Bounds from closed walks for the attractive Hubbard model on the square bilayer at n = 1

Spin-½ electrons move on an infinite two-dimensional lattice with sites A and B in each cell. Each cell's bonds, with the far end's cell offset in brackets, are of two types:
  α: A–A(1,0), B–B(1,0), A–A(0,1), B–B(0,1), with t = 1
  β (between the layers): A–B, with t = 1.5
Each site has five bonds.

  H = −Σ_bonds t T_ij + Σ_sites U d_i,

with T_ij = Σ_σ (c†_iσ c_jσ + h.c.), n_i = n_i↑ + n_i↓ and d_i = n_i↑ n_i↓. Here U = −6. There is n = 1 electron per site, and e is the ground-state energy per site. What do closed walks prove about e and ⟨d⟩?

Bounds are rounded outwards (lower ones down, upper ones up). Gaps come from the printed bounds.

The Langer–Mattis bound. The lattice is bipartite, so averaging over particle–hole conjugation makes every ⟨n_iσ⟩ = ½. Then b_iσ = (2n_i,−σ − 1)c_iσ has {b, b†} = 1 and ⟨{c, b†}⟩ = 0, so c and b obey Pauli's principle as two orbitals would. Since d = (c†b + b†c)/4 + n_σ/2, H is quadratic in them apart from U/4 per site, and a level ε of the hopping matrix gives the block [[ε, −0.75], [−0.75, 0]] for each spin. Filling the negative levels gives
  e ≥ −1.5 − avg √(ε² + 2.25),
where avg is the mean over that matrix's spectrum. The Fermi sea in a staggered potential ±Δ, averaged over its sign, has ⟨d_i⟩ = ¼ + m_i², m_i being its staggered shift of ⟨n_i↑⟩. With |U|m² ≥ 2Δm − Δ²/|U|,
  e ≤ −1.5 + Δ²/6 − avg √(ε² + Δ²).

At wave vector k the levels solve ε² + (4 cos k₁ + 4 cos k₂)ε + 1.75 + 2 cos 2k₁ + 4 cos(k₁ + k₂) + 4 cos(k₁ − k₂) + 2 cos 2k₂ = 0. Let w count the walks of j steps to each site, weighted by the product of their t. Then Σw², averaged over the start, is M_2j = avg ε^2j.
  From A (and likewise B), by j:
    1: 1.5 on B; 1 on A(−1,0), A(0,−1), A(0,1), A(1,0). Σw² = 6.25.
    2: 6.25 on A; 3 on B(−1,0), B(0,−1), B(0,1), B(1,0); 2 on A(−1,−1), A(−1,1), A(1,−1), A(1,1); 1 on A(−2,0), A(0,−2), A(0,2), A(2,0). Σw² = 95.0625.
    3: 21.375 on B; 15.75 on 4 sites; 9 on 4 sites; 4.5 on 4 sites; 3 on 8 sites; 1 on 4 sites. Σw² ≈ 1930.1.
    4: 95.0625 on A; 67.5 on 4 sites; 51 on 4 sites; 29.5 on 4 sites; 18 on 8 sites; 6 on 8 sites; 4 on 8 sites; 1 on 4 sites. Σw² ≈ 44159.
Carried on to j = 6, this gives M_2 = 6.25, M_4 = 95.0625, M_6 ≈ 1930.1, M_8 ≈ 44159, M_10 ≈ 1075700 and M_12 ≈ 27245000. Numbers marked ≈ are rounded from exact fractions, which the later steps use.

In x = ε², the square root has negative even derivatives and positive odd ones. So Gauss's quadrature overestimates its mean, and Radau's, with an extra node at x = 0, underestimates it.
  One Gauss node, at M_2: e ≥ −1.5 − √(6.25 + 2.25) ≥ −4.4155.
  One Radau node, at M_4/M_2 = 15.21 with weight M_2²/M_4 = 625/1521, and Δ = 2.4: −1.5 + 0.96 − (896/1521) × 2.4 − (625/1521)√(15.21 + 5.76) gives e ≤ −3.8355.
More nodes are zeros of the orthogonal polynomials P_(j+1) = εP_j − a_j P_(j−1), with a_j = 6.25, 8.96, 6053/700, 284275/42371, ≈8.3618, ≈7.4158. An equation with ≈ has rounded coefficients, and the nodes solve the exact one. Each sum is of weight × square root, and its bound is certified from unrounded values.
  Gauss, to M_6: 112x² − 2672x + 6053 = 0 at 2.53463 and 21.32251; 0.80225 × 2.18738 + 0.19775 × 4.85515 ≈ 2.71493, so e ≥ −4.2150.
  Radau, to M_8, Δ = 2.3: x² − 30.566x + 156.09 ≈ 0 at 6.480680 and 24.085651; 0.385123 × 2.300000 + 0.486210 × 3.430842 + 0.128667 × 5.419931 ≈ 3.251259, so e ≤ −3.8695.
  Gauss, to M_10: x³ − 38.928x² + 355.58x − 451.91 ≈ 0 at 1.51124, 11.56903 and 25.84791; 0.65465 × 1.93939 + 0.25673 × 3.71740 + 0.08862 × 5.30075 ≈ 2.69374, so e ≥ −4.1938.
  Radau, to M_12, Δ = 2.3: x³ − 46.344x² + 582.25x − 1609.4 ≈ 0 at 3.84126, 15.53911 and 26.96356; 0.27699 × 2.30000 + 0.48934 × 3.02180 + 0.16897 × 4.56389 + 0.06470 × 5.67922 ≈ 3.25437, so e ≤ −3.8727.
Walks of 16 steps give −4.1896 ≤ e ≤ −3.8730, and of 24 steps give −4.1884 ≤ e ≤ −3.8731, and of 32 steps give −4.1883 ≤ e ≤ −3.8731, in <0.1 s. By Radau's rule the lower formula is at most −4.1882.

Anderson's bound instead spreads one cell of H − μN over equivalent terms of an operator h on the sites A01 A10 A11 B11 A12 A21, numbered from 1, and takes its lowest level over all particle numbers. Sites are named by position, so B10 is site B of cell (1,0). The best weights, at μ = −3, round to
  h = −4(T_13 + T_23 + T_35 + T_36)/4 − 1.5 T_34 − 11.74 d_3 − 0.26 d_4 + 5.87 n_3 + 0.13 n_4.
With 0, 1, 2, … electrons the lowest levels are about 0.00, −0.88, −2.830, −2.830, −2.830, −2.830, −2.830, −2.830, −2.830, −2.830, −2.830, −0.88, 0.00. The proved minimum gives e ≥ [−2.8298 − 3 × 2]/2 = −4.4149.
Below, U varies, and the best bounds' gap is relative to U/2 minus the upper bound.
U | Langer–Mattis | cluster | upper bound | gap
−1.5 | −2.5045 | −2.9030 | −2.4275 | 4.6%
−3 | −3.0189 | −3.3601 | −2.8339 | 14%
−6 | −4.1883 | −4.4149 | −3.8731 | 36%
−12 | −6.8097 | −6.8778 | −6.4925 | 64%
−24 | −12.4772 | −12.4247 | −12.2564 | 66%
The cluster is better at U = −24. At large |U| the two formulas tend to U/2 − 12.5/|U| and U/2 − 6.25/|U|.

Thus, at U = −6, −4.1883 ≤ e ≤ −3.8731. The lower bound comes from walks of 32 steps, by a separate certificate that is not shown. Since e is concave in U with slope ⟨d⟩, the chord to U = −1.5 gives ⟨d⟩ ≥ (−2.5045 + 3.8731)/4.5 ≥ 0.304, and that to U = −24 gives ⟨d⟩ ≤ (−3.8731 + 12.4247)/18 ≤ 0.476. Uncertified, the lower formula's slope is 0.412, and a mean-field state with about the energy of the upper bound has 0.393.